Glauber dynamics of the Ising model with mixed couplings on the two-leg ladder

Every site of the two-leg ladder (each site has 2 leg bonds and 1 rung bond) has a spin + or −. A configuration's weight has a factor 2 per leg bond with equal spins and 3/5 per rung bond with equal spins. At rate 1 each site is redrawn given the rest. Bound the generator's least nonzero decay rate Δ, for all large periodic systems whose length is a multiple of 6 cells.

All bounds and ranges are rounded outwards (lower limits down, upper ones up). The percentage width comes from the printed bounds.

Dobrushin's bound. A one-site difference between two coupled copies heals at rate 1. It spreads to a neighbour no faster than its influence, the total variation by which it changes that neighbour's law. So Δ ≥ 1 − Σ influence. Throughout, outside neighbours are treated as independent, even if shared or adjacent, which only adds cases. A site's law, as one neighbour (the partner) changes, with one row for each value of its odds:
other neighbours | odds +:− without the partner | P(+) if the partner is +, − | influence
leg bond:
leg +, rung + | 6:5 | 12/17, 3/8 | 45/136
leg +, rung − | 10:3 | 20/23, 5/8 | 45/184
leg −, rung + | 3:10 | 3/8, 3/23 | 45/184
leg −, rung − | 5:6 | 5/8, 5/17 | 45/136
rung bond:
leg ++ | 4:1 | 12/17, 20/23 | 64/391
leg +− | 1:1 | 3/8, 5/8 | 1/4
leg −− | 1:4 | 3/23, 5/17 | 64/391
Here 1 − (2·45/136 + 1·1/4) gives Δ ≥ 3/34.

Pairs. Minus the generator is a sum H of projectors hₓ = 1 − (conditional average over site x), which commute unless adjacent, so H² ≥ H + Σ{h,h′} over bonds. Also {h,h′} ≥ −c(h + h′), with c the two sites' maximal correlation given the rest. The largest distinct values:
bond | their odds without each other | joint weights | c²
leg | 6:5, 6:5 | [[36,15], [15,25]] | 675²/(51·40·51·40) = 2025/18496
rung | 1:1, 1:1 | [[3,5], [5,3]] | 16²/(8·8·8·8) = 1/16
So the largest c on each bond equals the largest influence, and this gains nothing on Dobrushin.

The coefficient of h may depend on the other sites, which h leaves alone. An exact check shows {h,h′} + ah + a′h′ ≥ 0 with these a, listed by the site's odds without its partner, for partner +, −:
leg bond: 6:5 → 0.34, 0.34; 10:3 → 0.3, 0.24; 3:10 → 0.24, 0.3; 5:6 → 0.34, 0.34
rung bond: 4:1 → 0.16, 0.23; 1:1 → 0.26, 0.26; 1:4 → 0.23, 0.16
Over its bonds, a site's a add up to 2·0.34 + 0.16 = 0.84 amid leg ++, rung +; 0.34 + 0.24 + 0.26 = 0.84 amid leg +−, rung +; 2·0.3 + 0.23 = 0.83 amid leg ++, rung −; 0.24 + 0.34 + 0.26 = 0.84 amid leg +−, rung −; 2·0.3 + 0.23 = 0.83 amid leg −−, rung +; 2·0.34 + 0.16 = 0.84 amid leg −−, rung −. The largest possible sum is 0.84, so Δ ≥ 0.16.

Clusters. A semidefinite program shares the products in H² among the bonds and the connected sets of k sites, so that each set's Σb{h,h′} + Σah is ≥ 0 for every boundary. Then Δ ≥ 1 − Σa, summed over the sets that contain a site.
k | shapes | boundary cases | Δ ≥ (each a constant) | Δ ≥ (each a depends on the neighbours) | unknowns in the latter | seconds
2 | 2 | 16 | 0.0882 | 0.185 | 14 | 0.02
3 | 2 | 60 | 0.157 | 0.207 | 55 | 0.1
4 | 5 | 173 | 0.196 | 0.218 | 125 | 1
5 | 6 | 482 | 0.208 | 0.223 | 264 | 26
Without the positive products of non-neighbours, k = 5 gives 0.213.

Upper bound. Δ ≤ ⟨H²⟩/⟨H⟩ for any test function. Take Σεₓuₓ, with u = 1, −1 on +, − and ε changing sign across rung bonds only. With dₓ = hₓuₓ, the ratio is 1 + 2Σ_bonds Re(ε*ε′)⟨dd′⟩/Σ_sites |ε|²⟨d²⟩. Each average lies between its extremes over all boundary conditions of a surrounding patch:
patch | ⟨d²⟩ | ⟨dd′⟩ leg | ⟨dd′⟩ rung | Δ ≤
6 sites (0.01 s) | 0.694 to 0.768 | −0.228 to −0.189 | 0.136 to 0.162 | 0.331
10 sites (0.02 s) | 0.728 to 0.742 | −0.209 to −0.203 | 0.146 to 0.152 | 0.257
14 sites (0.04 s) | 0.734 to 0.737 | −0.2067 to −0.2058 | 0.1488 to 0.1496 | 0.240
20 sites (0.8 s) | 0.7353 to 0.7356 | −0.20632 to −0.20627 | 0.14916 to 0.14922 | 0.237
Per cell, the last is 1 + (−4·0.20627 − 2·0.14916)/(2·0.7356). So 0.223 ≤ Δ ≤ 0.237, a width of 5.9% of the upper bound.